Magnetization steps of spins 1 on a ring of 11 with second-neighbour bonds

All 11 sites have spin s = 1. H = Σ J Sᵢ·Sⱼ over 22 bonds:
J = 1 on the path 1–2–…–11, 1–3, 1–10, 1–11, 2–4, 2–11, 3–5, 4–6, 5–7, 6–8, 7–9, 8–10, 9–11
Bound the lowest energy E(S) of each total spin. With M the total Sᶻ, which M are provably the ground state's in H − hM?

Bounds on E(S) are rounded outwards (lower ones down, upper ones up), and the largest ε is rounded up. Gaps, steps and percentages come from the printed numbers.

The polarized state has E(11) = 22×1 = 22. A magnon Σ uᵢS⁻ᵢ lowers this by ε if εuᵢ = Σⱼ J sⱼ(uᵢ − uⱼ). Here Σⱼ J sⱼ is 4 on every site, which leads to ε(ε⁵ − 22ε⁴ + 187ε³ − 759ε² + 1441ε − 979)² = 0. The largest ε is just under 6.2037 (2-fold). With each spin split into 2s spins 1/2, magnons are bosons whose hard cores and SᶻSᶻ repulsion (J > 0) only raise the energy, so E(11 − k) ≥ 22 − 6.2037k, and ε is the saturation field.

For S = 3, split H − 2.5M into solvable pieces and their symmetry images, whose minima add up to a lower bound. S(A) sums the spins on the sites A, and a ⊗ b → c gives the sizes of two spins and of their sum. M′ is a piece's own M:
  0.5 S₁·S₃ − 0.5M′ is least at 1 ⊗ 1 → 0: 0.5×(−2) − 0.5×0 = −1; likewise S₁·S₁₀, S₂·S₄, S₂·S₁₁, S₃·S₅, S₄·S₆, S₅·S₇, S₆·S₈, S₇·S₉, S₈·S₁₀ and S₉·S₁₁
  0.25 S(1,2,3)² − 0.5M′ is least at spin 0: 0.25×0 − 0.5×0 = 0 [11 images]
Bonds in several pieces get their full J: 2×0.5 = 1 on 1–2, 1–3 (and bonds equivalent by symmetry). The pieces' fields total 5×0.5 = 2.5 on every site. Subtract the squares' s(s+1) terms, 16.5. The sum is −11×1 − 16.5 = −27.5, so at M = S, E(S) ≥ −27.5 + 2.5S.

A moment bound minimizes ⟨H⟩ requiring only ⟨O†O⟩ ≥ 0 for spin polynomials O of a given degree (at degree 3, scalars and vectors on connected sites), and that S² acts as S(S+1) in the moments used. From degree 2 it also uses two facts about a sector's lowest state: ⟨[H, Sᵢ·Sⱼ×Sₖ]⟩ = 0, and ⟨[O, [H, O]]⟩ ≥ 0 for O = Σ c Sᵢ·Sⱼ. At S = 3 the sizes are 5 (<0.1 s), 95 (0.1 s) and 629 (1 s) moments. Certified bounds on E(S), with the pieces retuned for each S:
S | multiplets | magnons ≥ | pieces ≥ | degree 1 ≥ | degree 2 ≥ | degree 3 ≥ | trial ≤
10 | 10 | 15.796 | 15.500 | 6.778 | 15.460 | 15.786 | 15.797
9 | 55 | 9.592 | 9.000 | 1.138 | 9.506 | 9.882 | 10.033
8 | 209 | 3.388 | 2.500 | −3.938 | 4.134 | 4.516 | 4.759
7 | 605 | −2.815 | −3.500 | −8.449 | −0.654 | −0.282 | 0.043
6 | 1397 | −9.019 | −8.500 | −12.397 | −4.855 | −4.512 | −4.119
5 | 2640 | −15.223 | −13.000 | −15.781 | −8.467 | −8.162 | −7.734
4 | 4125 | −21.426 | −17.000 | −18.601 | −11.494 | −11.218 | −10.776
3 | 5313 | −27.630 | −20.000 | −20.856 | −13.931 | −13.662 | −13.229
2 | 5500 | −33.834 | −21.750 | −22.548 | −15.757 | −15.481 | −15.089
1 | 4213 | −40.037 | −23.250 | −23.676 | −16.954 | −16.669 | −16.369
0 | 1585 | −46.241 | −24.750 | −24.240 | −17.533 | −17.214 | −17.094

Relative to the spectrum's width, about 22 + 17.094 = 39.094, the worst gaps to the trial energies are 75% for magnons (at S = 0), 20% for pieces (at S = 0), 23% for degree 1 (at S = 10), 1.9% for degree 2 (at S = 6) and 1.1% for degree 3 (at S = 4).

M = S is lowest wherever its trial energy − hS is below the lower bound − hS′ of every other spin S′. That proves these steps below saturation:
  M = 0 between h = 0 and −16.669 + 17.094 = 0.425
  M = 1 between h = −16.369 + 17.214 = 0.845 and −15.481 + 16.369 = 0.888
  M = 8 between h = 4.759 + 0.282 = 5.041 and 9.882 − 4.759 = 5.123
  M = 9 between h = 10.033 − 4.516 = 5.517 and 15.796 − 10.033 = 5.763
  M = 10 between h = 15.797 − 9.882 = 5.915 and 22 − 15.797 = 6.203
The widest of these, at M = 0, spans 6.9% of the saturation field. The table leaves M = 2, 3, 4, 5, 6 and 7 undecided.